One qubit and one mode with tilted coupling

With Pauli matrices X, Y, Z and an untruncated oscillator a, in units of a's quantum,
H = 0.5Z + a†a + (0.8X + 0.4Z)(a + a†).
Bound the ground energy E from below, by sums of squares and by constraints on the ground state's moments.

Bounds are rounded outwards (lower ones down, upper ones up). Gaps and percentages come from the printed numbers, unless stated otherwise.

H is real. A Ritz state with up to 10 quanta gives E ≤ −1.1038731, which is S ≈ 0.604 below the uncoupled level at −0.500. Dropping the square A†A with A = 0.8X + 0.4Z + a leaves −0.8 + 0.5Z, so E ≥ −1.3000, a gap of 0.32 S.

Any other squares A†A may be dropped too, if what remains acts on the qubit alone. Letting A combine a, a† and qubit operators of the same symmetry gives −1.1384, closing 82% of that gap. Further terms in A, the best pair first, with the runners-up in brackets:
Xa and Xa†: −1.1085, 98% closed (in their place, the pair with Za would reach about −1.1252 and that with iYa −1.1384).
iYa and iYa†: −1.1075, 98% closed (in their place, the pair with Za would reach about −1.1075).

Pruned and rounded, such a certificate is H = R + Σ Qᵢⱼvᵢ†vⱼ, with Q positive semidefinite and given by its lower triangle:
v = (1, X, iY, Z, a, a†, Xa, Xa†),
Q = [0.384; 0.062, 0.384; −0.195, −0.125, 0.126; 0.125, 0.195, −0.11, 0.126; −0.087, 0.313, −0.057, 0.143, 0.452; 0.087, 0.087, −0.057, 0.057, 0, 0.048; 0.313, −0.087, −0.143, 0.057, −0.047, 0, 0.452; 0.087, 0.087, −0.057, 0.057, 0, 0.047, 0, 0.048].
Expanding reproduces H's terms with oscillators, here up to adjoints:
Xa: 0.313 + 0.087 + 0.313 + 0.087 = 0.8
Za: 0.143 + 0.057 + 0.143 + 0.057 = 0.4
a†a: 0.452 + 0.048 + 0.452 + 0.048 = 1
a: −0.087 + 0.087 − 0.087 + 0.087 = 0
iYa: 0.057 − 0.057 + 0.057 − 0.057 = 0
Xa†a: −2·0.047 + 2·0.047 = 0
What remains is R = −1.116 + 0.002X, whose lowest eigenvalue gives E ≥ −1.118. This short version closes 93% of the first gap.

Allowing every A that is linear in the oscillator is the same as minimizing ⟨H⟩ over moments of degree 2 with all ⟨A†A⟩ ≥ 0, and gives −1.1075. An eigenstate also has ⟨[H, O]⟩ = 0, which that optimum violates. For example, with shares from unrounded bounds:
[H, Za] = −0.4 − 0.8iY − Za − 1.6i(Ya² + Ya†a) has the mean 0.052. Imposed alone, it closes 18% of what is left.
[H, iYa] = 0.4X − 0.8Z + Xa − iYa + 0.8(Xa² + Xa†a) − 1.6(Za² + Za†a) has the mean 0.053. Imposed alone, it closes 3.7% of what is left.
[H, Xa] = −0.8 + 0.4iY − Xa + iYa + 0.8i(Ya² + Ya†a) has the mean −0.0086. Imposed alone, it closes under 1% of what is left.
A ground state has ⟨O†[H, O]⟩ ≥ 0 as well, since O cannot lower its energy. One case limits the fourth moment:
O = a²: ⟨1.6Xa†²a + 0.8Za†²a + 2a†²a²⟩ ≤ 0.

In the table O runs over the products whose commutator fits the degree, and ⟨Oᵢ†[H, Oⱼ]⟩ is a positive matrix.
constraints | moments | lower bound | gap/S | time
degree 2: squares | 13 | −1.1075 | 0.0060 | 10 ms
and [H, O] | 13 | −1.1053 | 0.0024 | 10 ms
and O†[H, O] | 13 | −1.1053 | 0.0024 | 20 ms
degree 4: squares alone | 32 | −1.1075 | 0.0060 | 40 ms
and O†[H, O] for O = a² | 32 | −1.10418 | 5.1e-4 | 30 ms
and [H, O] | 32 | −1.10403 | 2.6e-4 | 30 ms
and O†[H, O] | 32 | −1.1038812 | 1.3e-5 | 40 ms
Squares of degree 4 alone gain nothing, as their quartic terms cannot cancel. The solver's residuals are bounded with the ground state's ‖aᵏψ‖ ≤ 1.2ᵏ, which follows from taking those powers for O. Maximizing ⟨H⟩ under the last row's constraints gives E ≤ −1.10375 with no trial state.

With ⟨H⟩ held below the Ritz bound, the sixth row encloses these moments of the equal mixture of ground states:
moment | first row's optimum (uncertified) | proved
⟨Z⟩ | −0.702 | [−0.7079, −0.7072]
⟨Xa⟩ | −0.640 | [−0.6331, −0.6324]
⟨Za⟩ | −0.505 | [−0.513, −0.511]
⟨a²⟩ | 0.714 | [0.7105, 0.7115]
⟨a†a⟩ | 0.672 | [0.670, 0.673]